Exact dimer ground states of a spin-½ chain with one dimer and a lone spin per cell

Each cell n ∈ ℤ has spins aₙ, bₙ and cₙ of length ½ (ħ = 1), in that order. With Tₙ = aₙ + bₙ,

H = D + λV, D = Σₙ 0.5 Tₙ², V = Σₙ [aₙ·Tₙ₊₁ + cₙ·Tₙ₊₁ + 2 cₙ·Tₙ + bₙ₊₁·Tₙ].

Singlets on these dimers have energy 0. Bracket the range −λ₋ ≤ λ ≤ λ₊ in which no state is lower.

Bounds are rounded outwards (lower ones down, upper ones up). Percentages come from the printed bounds.

If C is a spin, or a sum of spins, outside a dimer of total spin T, and has length at most ℓ, then −r T²/2 ≤ C·T ≤ ℓ T²/2, with r = 1 for ℓ = ½ and ℓ + 1 otherwise, the triplet being the worst case. H ≥ 0 as long as each dimer's term in D pays for its terms in λV.

For λ > 0, the terms of V, grouped by dimer, obey (aₙ₋₁ + cₙ₋₁ + cₙ + bₙ₊₁)·Tₙ + cₙ·Tₙ ≥ −(3 + 1) Tₙ²/2, so λ₊ ≥ 1/4. H is also the sum of the translates of

0.09 T₂² + 0.39 T₃² + 0.02 T₄² + λ[0.76 a₂·T₃ + 0.24 a₃·T₄ + 0.12 c₁·T₂ + 0.84 c₂·T₃ + 0.04 c₃·T₄ + 0.44 c₂·T₂ + 1.56 c₃·T₃ + 0.32 b₃·T₂ + 0.68 b₄·T₃],

which on c₁…b₄ first turns negative at |λ| = 0.2620 for total spin ½, 0.2626 for 3/2, 0.3248 for 5/2 and 1.1645 for 7/2 (and no sooner for any other), so λ₊ ≥ 0.262.

Any state with ⟨λV⟩ < 0 wins once |λ| > ⟨D⟩/|⟨V⟩|. Trial states that gained little or nothing are left out. As a product state that repeats every two cells, couple a₁ with b₂ to a singlet, so that ⟨a₁·b₂⟩ = −3/4; likewise b₁ with c₁; likewise a₂ with c₂. Per cell this has ⟨D⟩ = 3/4 and ⟨V⟩ = −9/4, so λ₊ ≤ 1/3. The best state of a finite run, with singlets and unpolarized lone spins elsewhere, gives λ₊ ≤ 0.3038 on a₁…c₂ (total spin 0), 0.2974 on c₁…c₃ (½), 0.2933 on a₁…b₃ (0), 0.2876 on a₁…c₃ (½), 0.2851 on c₁…c₄ (0), 0.2840 on a₁…b₄ (½) and 0.2818 on a₁…c₄ (0). Matrix-product states of bond dimension χ give λ₊ ≤ 0.25255/0.90532 ≤ 0.279 (χ = 8) and 0.22460/0.80950 ≤ 0.2775 (χ = 16). Sharing each term among its copies in a cluster, equally or optimally, gives these lower bounds on λ₊:

best cluster tried of each length | equal shares | optimized | short of 0.2775 by | time
a₁…b₂ | 0.215 | 0.233 | 16% | 0.02 s
a₁…c₂ | 0.215 | 0.233 | 16% | 0.03 s
c₁…c₃ | 0.236 | 0.238 | 14% | 0.04 s
a₁…b₃ | 0.195 | 0.260 | 6.3% | 0.06 s
c₁…b₄ | 0.205 | 0.262 | 5.6% | 0.1 s
c₁…c₄ | 0.2479 | 0.263 | 5.2% | 0.2 s
a₁…b₄ | 0.2129 | 0.2691 | 3.0% | 0.9 s
c₁…b₅ | 0.221 | 0.2696 | 2.8% | 4 s

So 0.2696 ≤ λ₊ ≤ 0.2775. The lower bound comes from the row c₁…b₅, and the upper from the state with χ = 16, by separate certificates that are not printed.

For λ < 0, the terms of −V, grouped by dimer, obey −(aₙ₋₁ + cₙ₋₁ + cₙ + bₙ₊₁)·Tₙ − cₙ·Tₙ ≥ −(2 + 1/2) Tₙ²/2, so λ₋ ≥ 2/5.

As a product state that repeats every cell, point a₁, b₁, c₁ up. Per cell this has ⟨D⟩ = 1 and ⟨V⟩ = 5/2, so λ₋ ≤ 2/5. So λ₋ = 2/5 exactly.